Testing seven moments of three qubits

X, Y, Z are Pauli matrices. Does any state have these means?
  (a) ⟨X₁⟩ = 0.6, ⟨Z₂⟩ = −0.3, ⟨Z₃⟩ = 0, ⟨X₁Z₂⟩ = −0.2, ⟨X₁Z₃⟩ = 0.2, ⟨Z₂Z₃⟩ = −0.6, ⟨X₁Z₂Z₃⟩ = 0.4
  (b) ⟨X₁⟩ = 0.3, ⟨Z₂⟩ = −0.6, ⟨Z₃⟩ = −0.7, ⟨X₁Z₂⟩ = −0.2, ⟨X₁Z₃⟩ = −0.4, ⟨Z₂Z₃⟩ = 0.8, ⟨X₁Z₂Z₃⟩ = 0.4
  (c) ⟨X₁⟩ = 0.8, ⟨Z₂⟩ = 0.5, ⟨Z₃⟩ = −0.4, ⟨X₁Z₂⟩ = 0.3, ⟨X₁Z₃⟩ = −0.5, ⟨Z₂Z₃⟩ = −0.2, ⟨X₁Z₂Z₃⟩ = 0.2
  (d) ⟨X₁⟩ = −0.4, ⟨Z₂⟩ = 0.1, ⟨Z₃⟩ = 0.1, ⟨X₁Z₂⟩ = −0.1, ⟨X₁Z₃⟩ = 0, ⟨Z₂Z₃⟩ = −1, ⟨X₁Z₂Z₃⟩ = 0.2

(a) For A = x₁ + x₂·X₁ + x₃·X₁Z₂ + x₄·X₁Z₃ + x₅·Z₂Z₃ with real x, every state has ⟨A†A⟩ = xᵀMx ≥ 0. Here Mᵢⱼ is the real part of ⟨Oᵢ†Oⱼ⟩, for the operators O in A:
  M₁₁ = 1; M₁₂ = ⟨X₁⟩; M₁₃ = ⟨X₁Z₂⟩; M₁₄ = ⟨X₁Z₃⟩; M₁₅ = ⟨Z₂Z₃⟩
  M₂₂ = 1; M₂₃ = ⟨Z₂⟩; M₂₄ = ⟨Z₃⟩; M₂₅ = ⟨X₁Z₂Z₃⟩
  M₃₃ = 1; M₃₄ = ⟨Z₂Z₃⟩; M₃₅ = ⟨X₁Z₃⟩
  M₄₄ = 1; M₄₅ = ⟨X₁Z₂⟩
  M₅₅ = 1
With the given numbers, M = [[1, 0.6, −0.2, 0.2, −0.6], [0.6, 1, −0.3, 0, 0.4], [−0.2, −0.3, 1, −0.6, 0.2], [0.2, 0, −0.6, 1, −0.2], [−0.6, 0.4, 0.2, −0.2, 1]]. No principal 2 × 2 minor is negative. Completing squares,
  10xᵀMx = (2/5)(x₁ − 3x₃ + 5x₄ − x₅)² + (1/10)(6x₁ + 10x₂ − 3x₃ + 4x₅)² + (1/2)(−4x₁ + x₃ + 4x₅)² + (1/5)(3x₁ + 5x₃)² − (19/5)x₁².

The squared forms are independent, so a negative coefficient makes xᵀMx negative for some x, and no state has these means. For example, A = 1 − X₁ + Z₂Z₃ demands 3 − 2⟨X₁⟩ + 2⟨Z₂Z₃⟩ − 2⟨X₁Z₂Z₃⟩ ≥ 0, but 3 − 2·0.6 + 2·(−0.6) − 2·0.4 = −0.2.

(b) With the given numbers, M = [[1, 0.3, −0.2, −0.4, 0.8], [0.3, 1, −0.6, −0.7, 0.4], [−0.2, −0.6, 1, 0.8, −0.4], [−0.4, −0.7, 0.8, 1, −0.2], [0.8, 0.4, −0.4, −0.2, 1]]. Completing squares,
  10xᵀMx = (2/5)(−x₁ − 3x₂ + 5x₃ + 4x₄ − 2x₅)² + (3/80)(16x₁ + 3x₂ − 4x₄ + 12x₅)² + (1/48)(−7x₂ + 12x₄ + 12x₅)² + (1/2904)(121x₂ + 48x₅)² − (96/121)x₅².

No state has these means: A = 3 + X₁ − 2X₁Z₂ + 3X₁Z₃ − 3Z₂Z₃ demands 32 + 6⟨X₁⟩ − 30⟨X₁Z₂⟩ + 30⟨X₁Z₃⟩ − 30⟨Z₂Z₃⟩ − 4⟨Z₂⟩ + 6⟨Z₃⟩ − 6⟨X₁Z₂Z₃⟩ ≥ 0, but 32 + 6·0.3 − 30·(−0.2) + 30·(−0.4) − 30·0.8 − 4·(−0.6) + 6·(−0.7) − 6·0.4 = −0.4.

(c) With the given numbers, M = [[1, 0.8, 0.3, −0.5, −0.2], [0.8, 1, 0.5, −0.4, 0.2], [0.3, 0.5, 1, −0.2, −0.5], [−0.5, −0.4, −0.2, 1, 0.3], [−0.2, 0.2, −0.5, 0.3, 1]]. Completing squares,
  10xᵀMx = (1/10)(10x₁ + 8x₂ + 3x₃ − 5x₄ − 2x₅)² + (1/30)(−x₃ + 15x₄ + 4x₅)² + (1/90)(18x₂ + 13x₃ + 18x₅)² + (1/1230)(−103x₃ + 82x₅)² − (530/369)x₃².

No state has these means: A = 2 − 3X₁ + 2X₁Z₂ + 2Z₂Z₃ demands 21 − 12⟨X₁⟩ + 8⟨X₁Z₂⟩ + 8⟨Z₂Z₃⟩ − 12⟨Z₂⟩ − 12⟨X₁Z₂Z₃⟩ + 8⟨X₁Z₃⟩ ≥ 0, but 21 − 12·0.8 + 8·0.3 + 8·(−0.2) − 12·0.5 − 12·0.2 + 8·(−0.5) = −0.2.

(d) With the given numbers, M = [[1, −0.4, −0.1, 0, −1], [−0.4, 1, 0.1, 0.1, 0.2], [−0.1, 0.1, 1, −1, 0], [0, 0.1, −1, 1, −0.1], [−1, 0.2, 0, −0.1, 1]]. Completing squares,
  10xᵀMx = (1/10)(10x₁ − 4x₂ − x₃ − 10x₅)² + (1/10)(x₂ − 10x₃ + 10x₄ − x₅)² + (1/830)(83x₂ + 16x₃ − 19x₅)² − (339/830)(x₃ + 4x₅)² + 6x₅².

No state has these means: A = 1 + X₁Z₂ + X₁Z₃ + Z₂Z₃ demands 4 + 4⟨X₁Z₂⟩ + 4⟨X₁Z₃⟩ + 4⟨Z₂Z₃⟩ ≥ 0, but 4 + 4·(−0.1) + 4·(−1) = −0.4.